One electron on the bare nuclei of ketene

The 5 nuclei of C₂H₂O are fixed by this idealized Z-matrix, in bohr and degrees:
C1
C2 C1 2.45
O3 C2 2.2 C1 180
H4 C1 2.05 C2 120
H5 C1 2.05 C2 120 H4 180
One nonrelativistic electron in ℝ³ has H = −½Δ − Σ Zᵢ/rᵢ in atomic units. We enclose the deepest levels of this ion, C₂H₂O²¹⁺.

Bounds are rounded outwards (lower ones down, upper ones up). Percentages come from the printed numbers.

Near a nucleus Z, the other 4 attract by Φ + U₁ + U₂ + …, where the multipole Uₗ has the angular mean square (Mₗrˡ)²/(2l+1), so M₁ is the field. Its 1s level should be near e = −Z²/2 − Φ. Distances are shown rounded, but all sums use them unrounded.
C1: Φ = 6/2.45 + 8/4.65 + 2×1/2.05 ≈ 5.145, so e ≈ −23.145. The fields, 1.0 from C2, 0.37 from O3, 0.24 from H4 and 0.24 from H5, combine to M₁ = 1.13; M₂ = 0.483 and M₃ = 0.247.
C2: Φ = 6/2.45 + 8/2.2 + 2×1/3.90 ≈ 6.598, so e ≈ −24.598. The fields, 1.7 from O3, 1.0 from C1, 0.066 from H4 and 0.066 from H5, combine to M₁ = 0.536; M₂ = 1.18 and M₃ = 0.171.
O3: Φ = 6/4.65 + 6/2.2 + 2×1/5.95 ≈ 4.354, so e ≈ −36.354. The fields, 1.2 from C2, 0.28 from C1, 0.028 from H4 and 0.028 from H5, combine to M₁ = 1.57; M₂ = 0.631 and M₃ = 0.270.

Cutting space into disjoint balls and their exterior, with Neumann conditions, lowers every level. For a nucleus alone in a ball of radius d, the slopes of hydrogen's regular s and p solutions at Zd give floors, in units of Z²: O (d = 1.1) has its first two levels above −0.501×64 and −0.151×64; C (d = 0.9) has its first two levels above −0.504×36 and −0.183×36; H (d = 0.6) has no level under −2.557. In C2's ball the others attract by at most Σ Z/(distance − 0.9) ≈ 6/1.55 + 8/1.3 + 2×1/3.002, which rounds up to 10.7. The exterior's potential is harmonic, so it is lowest on some ball's surface. For each ball, here are that attraction, the floors under its first two levels, and the floor under the potential on its surface.
ball | others | first | second | surface
C1 | 7.8 | −26.0 | −14.4 | −14.5
C2 | 10.7 | −28.9 | −17.3 | −17.4
O3 | 7.6 | −39.7 | −17.3 | −14.9
H4 (the worst H) | 7.8 | −10.4 | – | −9.5
So at most 3 levels lie under ρ = −17.4, set by C2's surface, and the ground energy is at least −39.7, against −242 for the united atom.

With that count, Temple's lower bound lies about σ²/(−17.4 − e) under the energy of a trial function with variance σ². A plain 1s has σ² ≈ M₁²/Z² + 9M₂²/2Z⁴ + 45M₃²/Z⁶. The factor 1 + Σ Uₗ(1/(lZ²) + r/((l+1)Z)), over l ≤ L, cancels those multipoles and gains about 9M₁²/4Z⁴ + 15M₂²/2Z⁶ + 525M₃²/8Z⁸.
C1: σ² ≈ 1.13²/36 + 0.483²/288 + 0.247²/1037 ≈ 0.036, and with every remainder bounded it is at most 0.037, costing 0.037/5.75 = 0.0064. Polarizing gains 0.0022 + 3.8×10⁻⁵ + 2.4×10⁻⁶, and leaves σ² ≤ 0.0013, 0.00016, 7.3×10⁻⁵ for L = 1, 2, 3.
C2: σ² ≈ 0.536²/36 + 1.18²/288 + 0.171²/1037 ≈ 0.013, and with every remainder bounded it is at most 0.014, costing 0.014/7.20 = 0.0019. Polarizing gains 0.00050 + 0.00022 + 1.1×10⁻⁶, and leaves σ² ≤ 0.0054, 0.00016, 9.9×10⁻⁵ for L = 1, 2, 3.
O3: σ² ≈ 1.57²/64 + 0.631²/910 + 0.270²/5825 ≈ 0.039, and with every remainder bounded it is at most 0.040, costing 0.040/19.0 = 0.0021. Polarizing gains 0.0014 + 1.1×10⁻⁵ + 2.9×10⁻⁷, and leaves σ² ≤ 0.00058, 3.5×10⁻⁵, 1.8×10⁻⁵ for L = 1, 2, 3.

Lehmann's method treats the 3 functions together: if (H−λ)(H−ρ) is negative on the span of m of them, m levels lie between λ and ρ. Terms between sites are bounded by Cauchy–Schwarz. This and Ritz's upper bounds take 0.2 s of interval arithmetic. The table has each level's enclosure without polarization, its widths before rounding as L grows, and the best enclosure.
level | near | L=0 | widths at L=1, 2, 3 | best | width/Φ
1 | O3 | [−36.3561, −36.3539] | 3×10⁻⁵, 2×10⁻⁶, 8×10⁻⁷ | [−36.3553172, −36.3553163] | 2×10⁻⁵%
2 | C2 | [−24.5998, −24.5978] | 0.0007, 3×10⁻⁵, 2×10⁻⁵ | [−24.59863, −24.59860] | 0.0005%
3 | C1 | [−23.1515, −23.1450] | 0.0002, 3×10⁻⁵, 1×10⁻⁵ | [−23.14732, −23.14730] | 0.0004%

The C levels spread over at least 1.45, from C2 up to C1. To more digits C1's e is in [−23.1450195, −23.1450194], so level 3 lies between 0.00228 and 0.00231 below it. The balls' −39.7 was 9.2% too low.